A wire network of seven cells at flux 1/2 per square

· · 1 2 3
· · 1 4 ·
5 6 7 · ·
5 · · · ·

Equal digits mark the unit squares of one cell, and thin wires follow the cells' outlines. With f = 1/2 flux quanta per square, bound the lowest eigenvalue λ of (−i d/ds − a)², where a is the vector potential along a wire and junctions are Kirchhoff. In a superconductor, λ sets the Little–Parks shift of Tc.

Bounds are rounded outwards (lower ones down, upper ones up). Percentages come from the printed bounds.

From the picture's lower left corner, the junctions are at A(3, 4), B(4, 4), C(3, 3), D(4, 3), E(1, 2), F(2, 2), G(3, 2), H(1, 1), I(2, 1). A ring of length P whose flux is δ from an integer costs at least (2πδ/P)². Share out each wire's kinetic energy among rings:

cells enclosed | wires | P | flux | level | share | share×level ≥
3 | BD BD′ | 4 | 1/2 | π²/16 | 1/6 | 0.102
6 | EF EH FI HI | 4 | 1/2 | π²/16 | 1/6 | 0.102
7 | FG FI GI | 4 | 1/2 | π²/16 | 1/6 | 0.102
1, 2 | AB AF BD CD CG FG | 8 | 3/2 | π²/64 | 1/3 | 0.051
1, 4 | AC AF CD DG FG | 8 | 3/2 | π²/64 | 1/3 | 0.051
5, 6 | EF EH′ FI HI | 8 | 3/2 | π²/64 | 2/3 | 0.102
2, 3, 4 | AB AC BD′ CG DG | 8 | 3/2 | π²/64 | 1/3 | 0.051

No wire's shares may exceed 1 in all, and each wire collects share×level from every ring through it. The phase θ is for later.

wire | cells beside it | ℓ | θ = 2πf∫x dy | share used | cost per probability
AB | 2 | 1 | 0 | 2/3 | 0.051 + 0.051 = 0.102
AC | 1, 2 | 1 | −3π | 2/3 | 0.051 + 0.051 = 0.102
AF | 1 | 3 | −4π | 2/3 | 0.051 + 0.051 = 0.102
BD | 2, 3 | 1 | −4π | 1/2 | 0.102 + 0.051 = 0.153
BD′ | 3 | 3 | −5π | 1/2 | 0.102 + 0.051 = 0.153
CD | 2, 4 | 1 | 0 | 2/3 | 0.051 + 0.051 = 0.102
CG | 1, 4 | 1 | −3π | 2/3 | 0.051 + 0.051 = 0.102
DG | 4 | 2 | −4π | 2/3 | 0.051 + 0.051 = 0.102
EF | 6 | 1 | 0 | 5/6 | 0.102 + 0.102 = 0.204
EH | 5, 6 | 1 | −π | 1/6 | 0.102
EH′ | 5 | 5 | π | 2/3 | 0.102
FG | 1, 7 | 1 | 0 | 5/6 | 0.102 + 0.051 + 0.051 = 0.204
FI | 6, 7 | 1 | −2π | 1 | 0.102 + 0.102 + 0.102 = 0.306
GI | 7 | 2 | −3π | 1/6 | 0.102
HI | 6 | 1 | 0 | 5/6 | 0.102 + 0.102 = 0.204

The cheapest wire bounds the whole, so λ ≥ 0.102, set by AB, AC, AF, CD, CG, DG, EH, EH′ and GI. From above, London's trial state has constant modulus. If its phase winds (1, 0, 1, 1, 1, 1, 0) times around the cells, its loop currents 2πj obey Kirchhoff's equations, with lengths as resistances and winding − flux as the source:

6j₁ − j₂ − j₄ − j₇ = 1 − 1
−j₁ + 4j₂ − j₃ − j₄ = −1/2
−j₂ + 4j₃ = 1 − 1/2
−j₁ − j₂ + 4j₄ = 1 − 1/2
6j₅ − j₆ = 1 − 1
−j₅ + 4j₆ − j₇ = 1 − 1/2
−j₁ − j₆ + 4j₇ = −1/2

Thus j ≈ (−0.0125, −0.0759, 0.1060, 0.1029, 0.0173, 0.1038, −0.1022), and Σj×(right side) ≈ 0.2454. Times 4π², over the total length 25, this gives λ ≤ 0.3876. The windings (1, 0, 1, 1, 1, 0, 1) give the next-lowest value, 0.3920.

Solving on each wire gives an exact count. The levels below k² number Σ⌊kℓ/π⌋ plus the negative pivots of the Hermitian matrix with diagonal Σ cot kℓ and off-diagonals −Σexp(iθ)/sin kℓ.

Here every kℓ is below π, so only the pivots count.

k | pivots, A to I | count
0.3785 | 5.49, 4.16, 5.78, 5.10, 4.70, 6.07, 4.32, 0.639, 0.0029 | 0
0.3786 | 5.49, 4.16, 5.78, 5.10, 4.69, 6.06, 4.32, 0.636, −0.018 | 1

The count gives 0.143262 ≤ λ ≤ 0.143338. The rings reach 71% of that upper bound, and London's exceeds it by 170%.

The three methods at this and other fields:

flux f | rings' bound, best shares | λ | London's bound | windings
1/20 | 0.0117 | 0.0185 to 0.0186 | 0.0187 | (0, 0, 0, 0, 0, 0, 0)
1/10 | 0.0469 | 0.0728 to 0.0729 | 0.0747 | (0, 0, 0, 0, 0, 0, 0)
1/5 | 0.0940 | 0.199 to 0.200 | 0.218 | (1, 0, 0, 0, 0, 0, 0)
3/10 | 0.108 | 0.216 to 0.217 | 0.284 | (1, 0, 0, 0, 1, 0, 0)
2/5 | 0.0564 | 0.168 to 0.169 | 0.373 | (1, 1, 0, 0, 1, 0, 0)
1/2 | 0.108 | 0.143262 to 0.143338 | 0.388 | (1, 0, 1, 1, 1, 1, 0)